Ranking 4 shapes of H₇⁶⁺

Shape I: Sites 1–7 are fixed at (0,0,1), (0,1,1), (1,0,0), (1,0,1), (1,1,1), (2,0,1) and (2,1,1), in units of 2.8.
Shape II: Sites 1–7 are fixed at (0,0,0), (0,1,0), (1,0,0), (1,0,1), (1,1,1), (2,1,0) and (2,1,1), in units of 2.8.
Shape III: Sites 1–7 are fixed at (0,0,0), (0,0,1), (1,0,0), (1,0,1), (1,1,1), (2,1,0) and (2,1,1), in units of 2.8.
Shape IV: Sites 1–7 are fixed at (0,1,0), (0,1,1), (1,0,1), (1,1,1), (1,2,1), (2,1,0) and (2,1,1), in units of 2.8.
Each site holds a proton. An electron in ℝ³ has H = −½Δ − Σ Zᵢ/rᵢ in atomic units, Zᵢ being the 7 charges and rᵢ its distances to them. How do I, II, III and IV rank by the ground energy E, and by E + U with the nuclear repulsion U?

Bounds are rounded outwards (lower ones down, upper ones up). Differences and the percentage come from the printed bounds.

First, each one's point group, its repulsion, and the upper bound from an atomic orbital exp(−Zᵢrᵢ) on the best site:
I (Cs): U = 8/2.8 + 7/√15.68 + 2/√23.52 + 2/5.6 + 2/√39.2 is in [5.713883, 5.713884]. Site 4 feels the potential 4/2.8 + 2/3.96 ≈ 1.93, and gives E ≤ −2.41.
II (C₂): U = 6/2.8 + 7/√15.68 + 4/√23.52 + 1/5.6 + 2/√39.2 + 1/√47.04 is in [5.379222, 5.379223]. Site 3 feels the potential 2/2.8 + 3/3.96 + 1/4.85 ≈ 1.68, and gives E ≤ −2.16.
III (C₁): U = 7/2.8 + 7/√15.68 + 3/√23.52 + 2/√39.2 + 2/√47.04 is in [5.497400, 5.497401]. Site 4 feels the potential 3/2.8 + 2/3.96 + 1/4.85 ≈ 1.78, and gives E ≤ −2.26.
IV (C₂v): U = 6/2.8 + 6/√15.68 + 4/√23.52 + 3/5.6 + 2/√39.2 is in [5.338024, 5.338025]. Site 4 is as in I.

By Lieb's monotonicity theorem, E can't fall if none of the 21 distances shrinks.
E(I) ≤ E(IV): sending I's sites 1–7 to IV's 2, 1, 3, 4, 5, 7, 6 stretches R₂₅ from 2.8 to 4.85, R₃₅ from 3.96 to 5.6 and R₅₇ from 2.8 to 4.85.

Write E = −k²/2. Relative to −½Δ + k²/2, each k/rᵢ has the eigenvalue 1/n on the nth shell of Sturmians (hydrogen orbitals with exponent k) about its site. Raising these to 1/(N+1) past shell N can only strengthen the attraction, and dropping them only weaken it, so finite matrices enclose E (Birman–Schwinger). The table has these enclosures, and how many of the 6 pairs they order.
N | I | II | III | IV | by E | by E+U | time
2 | [−4.52, −1.28] | [−4.51, −1.19] | [−4.52, −1.24] | [−4.51, −1.20] | 0 | 0 | 0.2 s
4 | [−2.74, −2.10] | [−2.64, −1.93] | [−2.69, −1.98] | [−2.69, −1.97] | 0 | 0 | 0.2 s
6 | [−2.576, −2.481] | [−2.42, −2.29] | [−2.48, −2.34] | [−2.50, −2.37] | 2 | 3 | 0.8 s
8 | [−2.555, −2.523] | [−2.391, −2.353] | [−2.452, −2.414] | [−2.472, −2.434] | 5 | 6 | 3.7 s

N = 8 leaves open III/IV in E. The ground state is invariant under its point group, and the same shells give a floor ρ under the second invariant level. So an invariant Gaussian trial function with variance σ² has Temple's E ≥ ⟨H⟩ − σ²/(ρ − ⟨H⟩).
III: 791 functions (70 s) give E ≤ ⟨H⟩ ≤ −2.437952 and σ² ≤ 3.08×10⁻⁵; with ρ = −2.22, E(III) ≥ −2.437952 − 3.08×10⁻⁵/0.217952 ≥ −2.43810.
IV: 306 functions (29 s) give E ≤ ⟨H⟩ ≤ −2.4572585 and σ² ≤ 2.87×10⁻⁵; with ρ = −2.03, E(IV) ≥ −2.4572585 − 2.87×10⁻⁵/0.4272585 ≥ −2.457326.

With the best bounds above, the differences in E are IV − I in [0.065, 0.098], III − IV in [0.01915, 0.01938] and II − III in [0.046, 0.086]. So I < IV < III < II. The widest enclosure is 29% of the least difference between I and II, 0.132. Despite a smaller U, IV binds the electron better than II and IV binds the electron better than III. The differences in E + U are II − IV in [0.107, 0.146], III − II in [0.033, 0.072] and I − III in [0.099, 0.132]. So IV < II < III < I.